A copper complex with 22 nuclei, in a field

An electron spin 1/2 has H = 700 Sᶻ + Σ A S·I (model values, MHz) with 2 × ¹⁴N (I = 1, A = 30), 1 × ¹⁴N (I = 1, A = 8), 8 × ¹H (I = 1/2, A = 3), 2 × ³¹P (I = 1/2, A = 1), 8 × ¹H (I = 1/2, A = −6) and 1 × ⁶³Cu (I = 3/2, A = −50). Bound the lowest energy E at M = Sᶻ + Σ Iᶻ = −8, 0 and 7.

Bounds are rounded outwards (lower ones down, upper ones up), and the pieces' minima and the coefficients in Hψ/ψ are rounded down. Gains and percentages come from the printed bounds.

A star of bonds has no sign problem, so by Perron–Frobenius each group's total spin K is maximal in the lowest state, K = (2, 1, 4, 1, 4, 3/2). Give each a piece A S·K + βSᶻ − μm, with m = Sᶻ + Kᶻ. These sum to H − μM if Σβ = 700 + 5μ, and then E ≥ μM + the sum of their minima. Their lower Breit–Rabi levels are −A/4 − μm − ½√(A²(K+½)² + 2Aβm + β²), or AK/2 ± β/2 − μm in the stretched states m = ±(K+½). With μ = 0, β = (516, 101, 70, 13, 0, 0) gives E ≥ −289.600 − 54.804 − 41.223 − 7.037 − 12.000 − 37.500 = −442.164 at every M.

Barta's bound is E ≥ min Hψ/ψ for any ψ > 0, with the off-diagonal elements made negative. View a group as 2K qubits with n up, and take ψ = Π zⁿ. To the diagonal energy, flip-flops add −Σ|A|z(2K − n)/2 with the electron up, and −Σ|A|n/(2z) with it down.

M = −8. The basis state Sᶻ = −1/2, Kᶻ = (2, 1, −4, −1, −4, −3/2) gives E ≤ −(700 + 30×2 + 8×1 − 3×4 − 1×1 + 6×4 + 50×3/2)/2 = −427. With μ = −3.98 the minima are:
  A = 30, β = 584.81, at m = 3/2: −7.5 + 5.97 − ½√(75² + 52632.9 + 584.81²) ≥ −317.861
  A = 8, β = 114.79, at m = 1/2: −2 + 1.99 − ½√(12² + 918.32 + 114.79²) ≥ −59.674
  A = 3, β = 15.28, at m = −9/2 (stretched): 6 − 7.64 − 17.91 ≥ −19.550
  A = 1, β = −2.84, at m = −1/2: −0.25 − 1.99 − ½√(1.5² + 2.84 + 2.84²) ≥ −4.054
  A = −6, β = −17.66, at m = −9/2 (stretched): −12 + 8.83 − 17.91 ≥ −21.080
  A = −50, β = −14.28, at m = −2 (stretched): −37.5 + 7.14 − 7.96 ≥ −38.320
So E ≥ −317.861 − 59.674 − 19.550 − 4.054 − 21.080 − 38.320 + 31.84 = −428.699. With z = (10, 10, 0.52, 0.13, 0.41, 0.93), Hψ/ψ is at least:
  electron up, Σn = 5: −406.96 + 165n₁ + 44n₂ + 2.28n₃ + 0.565n₄ − 1.77n₅ − 1.75n₆, least at (0, 0, 0, 0, 5, 0): −415.81
  electron down, Σn = 6: −359 − 16.5n₁ − 4.4n₂ − 4.385n₃ − 4.347n₄ − 4.318n₅ − 1.882n₆, least at (4, 2, 0, 0, 0, 0): −433.8
So E ≥ −433.8 by Barta. Diagonalizing 527 states certifies [−428.18558, −428.18557], with ⟨Kᶻ⟩ ≈ (2.00, 1.00, −4.00, −1.00, −4.00, −1.50).

M = 0. The basis state Sᶻ = −1/2, Kᶻ = (2, 1, 4, −1, −4, −3/2) gives E ≤ −(700 + 30×2 + 8×1 + 3×4 − 1×1 + 6×4 + 50×3/2)/2 = −439. With μ = −1 the minima are:
  A = 30, β = 532.1, at m = 3/2: −7.5 + 1.5 − ½√(75² + 47889 + 532.1²) ≥ −296.106
  A = 8, β = 103, at m = 1/2: −2 + 0.5 − ½√(12² + 824 + 103²) ≥ −55.299
  A = 3, β = 69.8, at m = 7/2: −0.75 + 3.5 − ½√(13.5² + 1465.8 + 69.8²) ≥ −37.624
  A = 1, β = 1, at m = −3/2 (stretched): 0.5 − 0.5 − 1.5 ≥ −1.500
  A = −6, β = −7, at m = −9/2 (stretched): −12 + 3.5 − 4.5 ≥ −13.000
  A = −50, β = −3.9, at m = −1: 12.5 − 1 − ½√(100² − 390 + 3.9²) ≥ −37.555
So E ≥ −296.106 − 55.299 − 37.624 − 1.500 − 13.000 − 37.555 = −441.084. With z = (8.86, 8.86, 8.86, 1, 1, 1), Hψ/ψ is at least:
  electron up, Σn = 13: −449.8 + 147.9n₁ + 39.44n₂ + 14.79n₃ + n₄, least at (0, 0, 0, 2, 8, 3): −447.8
  electron down, Σn = 14: −359 − 16.694n₁ − 4.452n₂ − 1.67n₃ − n₄, least at (4, 2, 8, 0, 0, 0): −448.04
So E ≥ −448.04 by Barta. Diagonalizing 2608 states certifies [−440.17106, −440.17105], with ⟨Kᶻ⟩ ≈ (2.00, 1.00, 4.00, −1.00, −4.00, −1.50).

M = 7. The basis state Sᶻ = −1/2, Kᶻ = (2, 1, 4, 1, 1, −3/2) gives E ≤ −(700 + 30×2 + 8×1 + 3×4 + 1×1 − 6×1 + 50×3/2)/2 = −425. With μ = 3 the minima are:
  A = 30, β = 376, at m = 3/2: −7.5 − 4.5 − ½√(75² + 33840 + 376²) ≥ −224.628
  A = 8, β = 76, at m = 1/2: −2 − 1.5 − ½√(12² + 608 + 76²) ≥ −43.899
  A = 3, β = 49, at m = 7/2: −0.75 − 10.5 − ½√(13.5² + 1029 + 49²) ≥ −41.301
  A = 1, β = 9, at m = 1/2: −0.25 − 1.5 − ½√(1.5² + 9 + 9²) ≥ −6.553
  A = −6, β = 191, at m = 1/2: 1.5 − 1.5 − ½√(27² − 1146 + 191²) ≥ −94.953
  A = −50, β = 14, at m = −2 (stretched): −37.5 − 7 + 6 ≥ −38.500
So E ≥ −224.628 − 43.899 − 41.301 − 6.553 − 94.953 − 38.500 + 21 = −428.834. With z = (9.266, 12.19, 34.18, 104.5, 18.59, 1.128), Hψ/ψ is at least:
  electron up, Σn = 20: −1339.9 + 153.99n₁ + 52.76n₂ + 52.77n₃ + 52.75n₄ + 52.77n₅ + 3.2n₆, least at (0, 2, 8, 2, 5, 3): −433.27
  electron down, Σn = 21: −359 − 16.619n₁ − 4.329n₂ − 1.544n₃ − 0.505n₄ + 2.838n₅ + 2.836n₆, least at (4, 2, 8, 2, 2, 3): −433.312
So E ≥ −433.312 by Barta. Diagonalizing 795 states certifies [−426.45770, −426.45769], with ⟨Kᶻ⟩ ≈ (2.00, 1.00, 4.00, 1.00, 1.00, −1.50).

Each bound's distance from the upper end of E's enclosure, relative to that end's gain below the basis state. The last two bounds optimize a log ψ that is quadratic in the n's:
M | gain | pieces | Barta | quadratic, lower | quadratic, upper
−8 | 1.18557 | 43% | 474% | −428.1889 (0.28%) | −428.18553 (<0.01%)
0 | 1.17105 | 78% | 672% | −440.228 (4.9%) | −440.17100 (<0.01%)
7 | 1.45769 | 163% | 470% | −426.89 (30%) | −426.45714 (0.038%)